Density inequalities against level counting for Fl

In atomic units and in the continuum, 114 electrons around a fixed charge 114 have H = Σ (pᵢ²/2 − 114/rᵢ) + Σ 1/rᵢⱼ, with 6441 pairs. Bound the lowest energy E.

Final and intermediate bounds are rounded outwards (lower ones down, upper ones up) unless marked ≈, with the constant K rounded down. Gaps come from the printed bounds.

1. No repulsion. The kinetic energy at density ρ is at least K∫ρ^(5/3) (Lieb–Thirring), with K = 2.23 (Frank, Hundertmark, Jex and Nam), and Kρ^(5/3) − Wρ ≥ −cW₊^(5/2) with c = 0.4(0.6/K)^(3/2). Here c ≤ 0.0559. Write 114/r = W + 114/0.42, so that W > 0 only for r < 0.42 and ∫W₊^(5/2) = (5π²/4)·114^(5/2)·√0.42 ≤ 1110000. Then E ≥ −0.0559·1110000 − 114·114/0.42 = −650943/7 ≥ −93000.

2. Screening. By Lieb and Oxford, Σ 1/rᵢⱼ averages at least the Hartree energy D less 1.68∫ρ^(4/3). Since 1.68ρ^(4/3) ≤ 0.05ρ^(5/3) + 0.84²ρ/0.05, that costs 0.84²·114/0.05 ≤ 1609 and leaves K = 2.18, with c ≤ 0.0578. By convexity D ≥ ∫ρu/r − ½∫u′²dr for any u(r) with u(0) = 0.
Take u = 114 − 114(1 − x)² for x = r/0.38 below 1, and u = 114 beyond. Then (114 − u)/r = W, with W = 114(1 − x)²/r inside and W = 0 outside.
½∫u′²dr = (114²·4/3)/0.76 = 22800 and ∫W₊^(5/2) = 4π·(512/693)·114^(5/2)·√0.38 ≤ 794200, so
E ≥ −0.0578·794200 − 22800 − 1609 ≥ −70400.
With u = 114 − 114e^(−6.7r) the potential left over has rW = 114e^(−6.7r).
½∫u′²dr = 114²·6.7/4 ≤ 21770 and ∫W₊^(5/2) = 4π·114^(5/2)·√(π/16.75) ≤ 755200, so
E ≥ −0.0578·755200 − 21770 − 1609 ≥ −67100.

3. Counting levels instead. Without repulsion the electrons fill the shells −6498/n² as 2, 8, 18, 32, 50, 4, and E ≥ −6498·(2 + 8/4 + 18/9 + 32/16 + 50/25 + 4/36) ≥ −65800.

4. A trial state. For this bound, take the filling 1s² 2p⁶ 2s² 3d¹⁰ 3s² 3p⁶ 4f¹⁴ 4s² 4p⁶ 4d¹⁰ 5g¹⁸ 5s² 5p⁶ 5d¹⁰ 5f¹⁴ 6h⁴, which needn't be the atom's own. Average over determinants and drop exchange. By Newton's theorem each pair repels by at most ⟨1/r⟩ of its later member, so each subshell sees a point charge Z* and can be hydrogenic. Within a nodeless one there is a further factor 1 − C(4n, 2n)/16ⁿ, at most 5/8 for 1s, 0.73 for 2p, 0.78 for 3d, 0.81 for 4f, 0.83 for 5g and 0.84 for 6h. Some combination of hydrogenic 4f and 5f is orthogonal to the 4f already chosen, and serves as 5f with energy at most −Z*²/50; likewise for 2s, 3s, 3p, 4s, 4p, 4d, 5s, 5p and 5d.
1s²: Z* = 114 − 5/16 = 113.6875, energy −2·113.6875²/2 ≤ −12924
2p⁶: Z* = 114 − 2 − 2.5·0.73 = 110.175, energy −6·110.175²/8 ≤ −9103
2s²: Z* = 114 − 8 − 0.5 = 105.5, energy −2·105.5²/8 ≤ −2782
3d¹⁰: Z* = 114 − 10 − 4.5·0.78 = 100.49, energy −10·100.49²/18 ≤ −5610
3s²: Z* = 114 − 20 − 0.5 = 93.5, energy −2·93.5²/18 ≤ −971
3p⁶: Z* = 114 − 22 − 2.5 = 89.5, energy −6·89.5²/18 ≤ −2670
4f¹⁴: Z* = 114 − 28 − 6.5·0.81 = 80.735, energy −14·80.735²/32 ≤ −2851
4s²: Z* = 114 − 42 − 0.5 = 71.5, energy −2·71.5²/32 ≤ −319
4p⁶: Z* = 114 − 44 − 2.5 = 67.5, energy −6·67.5²/32 ≤ −854
4d¹⁰: Z* = 114 − 50 − 4.5 = 59.5, energy −10·59.5²/32 ≤ −1106
5g¹⁸: Z* = 114 − 60 − 8.5·0.83 = 46.945, energy −18·46.945²/50 ≤ −793
5s²: Z* = 114 − 78 − 0.5 = 35.5, energy −2·35.5²/50 ≤ −50
5p⁶: Z* = 114 − 80 − 2.5 = 31.5, energy −6·31.5²/50 ≤ −119
5d¹⁰: Z* = 114 − 86 − 4.5 = 23.5, energy −10·23.5²/50 ≤ −110
5f¹⁴: Z* = 114 − 96 − 6.5 = 11.5, energy −14·11.5²/50 ≤ −37
6h⁴: Z* = 114 − 110 − 1.5·0.84 = 2.74, energy −4·2.74²/72 ≤ −0.41
The sum is −40299.41, and rounding up, E ≤ −40200.

Result: −65800 ≤ E ≤ −40200. Relative to the trial state's total binding, 40200, the gaps are 131% (Lieb–Thirring), 75.1% (quadratic screening), 66.9% (exponential screening) and 63.7% (bare shells). A numerical mean field gives −42700 (uncertified), 23100 above the lower bound and 2500 below the upper. Steps 1 and 3 bound the same operator, and step 1 is 27200 lower. With its radius retuned it scales as 1/K, so the semiclassical K = 2.871 would give −93000·2.23/2.871 ≈ −72200. Screening wins back 25900, which is less than that loss of 27200.